Weighted cluster bounds for the Hubbard model on the square lattice with flux π at n = 1

Spin-½ electrons move on an infinite two-dimensional lattice with sites A and B in each cell. Each cell's bonds, with the far end's cell offset in brackets, are of two types:
  α: A–B, B–A(1,0), with t = 1
  β: A–A(0,1), with t = 1; B–B(0,1), with t = −1
Each site has four bonds.

  H = −Σ_bonds t T_ij + Σ_sites (U/2) q_i²,

with T_ij = Σ_σ (c†_iσ c_jσ + h.c.) and q_i = n_i − 1. Here U = 8. There is n = 1 electron per site, and e is the ground-state energy per site. How well do clusters of 2 to 8 sites, and stars, bound e from below?

Bounds are rounded outwards (lower ones down, upper ones up), and levels are rounded down unless marked “about”. Unless stated otherwise, gaps and percentages come from the printed numbers.

Single bonds. Sharing each site's terms equally among its bonds writes H as a sum of two-site operators h.
  α, 2 per cell: h = −T_12 + (q_1² + q_2²). Its covalent and even ionic singlets form [[0, −2], [−2, 2]]. With N = 0 to 4 electrons the lowest levels are 2, 0, 1 − √5 ≥ −1.2361, 0 and 2.
  β, 2 per cell: the same h as α.
The minima add, so e ≥ [2 × (−1.2361) + 2 × (−1.2361)]/2 = −2.4722.

Stars. Give each site its own terms and half of each of its bonds. Its neighbours then enter through a single orbital 2, with hopping ½√(Σt²).
  Σt² = 4 × 1², so h = −T_12 + 4 q_1², with lowest levels 4, 2 − √5 ≥ −0.2361, 2 − 2√2 ≥ −0.8285, 2 − √5 ≥ −0.2361 and 4 for N = 0 to 4.
So e ≥ 2 × (−0.8285)/2 = −0.8285.

Upper bounds come from trial states. Uncorrelated sites, filled at random so as to minimize just the on-site terms, have energy 0. A Hartree–Fock state in a doubled cell (local spins up to 0.44, hardly any net spin) gives e ≤ −0.4921. Separate strips holding 7/8 of the bonds, in matrix-product states of bond dimension 120, give e ≤ −0.5237. A gap is the distance from a lower bound to −0.5237, relative to the energy 0.5237 gained over the uncorrelated sites.

Anderson's clusters. Averaging a ground state over the lattice's symmetries keeps its energy and gives equivalent terms equal means. All sites are equivalent. Symmetries may change signs of c, so within a type a hopping on a bond of opposite t counts with a minus sign. So if a cluster operator h has the same total coefficient, for each type of term, as one cell of H, then 2e = ⟨h⟩, which is at least the lowest level λ of h over all sectors of particle number and Sᶻ. Particle–hole symmetry makes a chemical potential unnecessary. A cluster's means refer to the lowest state of h, or to a mixture if there are several. The table gives the lower bound on e when each total is shared equally, and when the shares are optimized. Sites are named by position, so B10 is site B of cell (1,0).
row | sites | shape | bonds | largest sector | equal weights | optimized | gap | seconds
(a) | A00 B00 A01 | path | 1α 1β | 9 | −1.5863 | −1.4416 | 175% | <0.1
(b) | A00 B00 A01 B01 | 4-ring | 2α 2β | 36 | −1.3603 | −1.3603 | 160% | <0.1
(c) | A00 B00 B01 A10 | star | 2α 1β | 36 | −1.4862 | −1.1240 | 115% | 0.1
(d) | A00 B00 A01 B01 A02 | 4-ring, one dangling site | 2α 3β | 100 | −1.2981 | −1.1027 | 111% | 0.3
(e) | B00 A01 B01 B02 A11 | star | 2α 2β | 100 | −1.1402 | −0.8199 | 57% | 0.2
(f) | A00 B00 A01 B01 A02 B02 | two 4-rings | 3α 4β | 400 | −1.1871 | −1.0774 | 106% | 0.5
(g) | A00 B00 A01 B01 B02 A11 | 4-ring, two dangling sites | 3α 3β | 400 | −1.1221 | −0.8034 | 53% | 1
(h) | A00 B00 A01 B01 A02 B02 A11 | two 4-rings, one dangling site | 4α 4β | 1225 | −1.0705 | −0.7875 | 50% | 2
(i) | A00 B00 A01 B01 A02 B02 A10 A11 | three 4-rings | 5α 5β | 4900 | −1.0245 | −0.7750 | 48% | 32
(j) | B00 A01 B01 A02 B02 B03 A11 A12 | two 4-rings, two dangling sites | 4α 5β | 4900 | −1.0400 | −0.7500 | 43% | 5
With equal weights (f) loses to some smaller cluster. Optimized, (e) with 5 sites beats every equal-weight row. At equal size, optimized (c) beats (b), (e) beats (d), (g) beats (f) and (j) beats (i) despite having fewer bonds.

Number the sites as listed, from 1. Row (a) has bonds α 12, β 13. Its optimized weights round to
  h = −2 T_12 − 2 T_13 + 6.88 q_1² + 0.56 q_2² + 0.56 q_3².
With 0, 1, 2, … electrons the lowest levels are about 8.00, 0.04, −2.56, −2.883, −2.56, 0.04, 8.00. The proved minimum gives e ≥ −2.8831/2 ≥ −1.4416.

Row (e) has bonds α 23 35, β 13 34. Its optimized weights round to
  h = −2(T_23 + T_35)/2 + 2(T_13 + T_34)/2 + 0.36(q_1² + q_4²)/2 + 0.36(q_2² + q_5²)/2 + 7.28 q_3².
The levels are about 8.00, 0.20, −1.22, −1.36, −1.51, −1.640, −1.51, −1.36, −1.22, 0.20, 8.00. The proved minimum gives e ≥ −1.6397/2 ≥ −0.8199.

Row (g) has bonds α 12 34 46, β 13 24 45. Its optimized weights round to
  h = −0.07 T_12 − 1.04 T_34 − 0.89 T_46 − 0.07 T_13 + 1.04 T_24 + 0.89 T_45 − 0.04 q_1² + 0.64 q_2² + 0.64 q_3² + 6.68 q_4² + 0.04 q_5² + 0.04 q_6².
The levels are about 8.00, 0.77, −0.88, −1.39, −1.574, −1.606, −1.607, −1.606, −1.574, −1.39, −0.88, 0.77, 8.00. The proved minimum gives e ≥ −1.6069/2 ≥ −0.8035. A separate certificate, not shown, has less rounded coefficients, and its own minimum over all particle numbers gives −0.8034.

Row (j) has bonds α 23 37 45 58, β 13 24 35 56 78. In its certificate, h is the sum over rows of the coefficient times the average of the operators.
operators | equal share | mean at equal shares (uncertified) | optimized coefficient, rounded
T_ij on β bonds, total −2:
  −T_13, −T_56 | 2/5 | 0.62 | −0.89
  T_24, T_78 | 2/5 | 1.11 | −0.05
  −T_35 | 1/5 | 0.79 | −1.06
q_i², total 8:
  q_1², q_6² | 1/4 | 0.06 | 0.09
  q_2², q_4², q_7², q_8² | 1/2 | 0.20 | 0.71
  q_3², q_5² | 1/4 | 0.28 | 7.2
The terms that leave no choice add −2(T_23 + T_37 + T_45 + T_58)/4.
The levels are about 8.00, 3.19, −0.17, −0.66, −1.13, −1.28, −1.40, −1.45, −1.500, −1.45, −1.40, −1.28, −1.13, −0.66, −0.17, 3.19, 8.00. The proved minimum gives e ≥ −1.5001/2 ≥ −0.7501. A separate certificate with less rounded coefficients gives −0.7500. Equal weights let ⟨T_24⟩ exceed ⟨−T_13⟩ by 0.49, and the optimum brings both to about 0.69.

Reweighting (j) gains 0.2900, or 56% of its gap at equal weights. By the unrounded bounds of separate runs, reweighting only q_i² gives 44% of that gain and only T_ij gives 13%.

The gap 0.2263 of (j) splits among the terms of H by the difference of their uncertified means (each T as on the first bond of its type):
term | coefficient per site | mean in the bound | in the best trial state | part of the gap
T_ij on α bonds | −1 | 0.7342 | 0.5400 | 0.194
T_ij on β bonds | −1 | 0.6920 | 0.4980 | 0.194
q_i² | 4 | 0.1691 | 0.1286 | −0.162

Result: −0.7500 ≤ e ≤ −0.5237, a gap of 43%. The lower bound comes from the separate certificate for row (j). The best mean-field energy found, −0.4921, is too high by 0.0316 to 0.2579.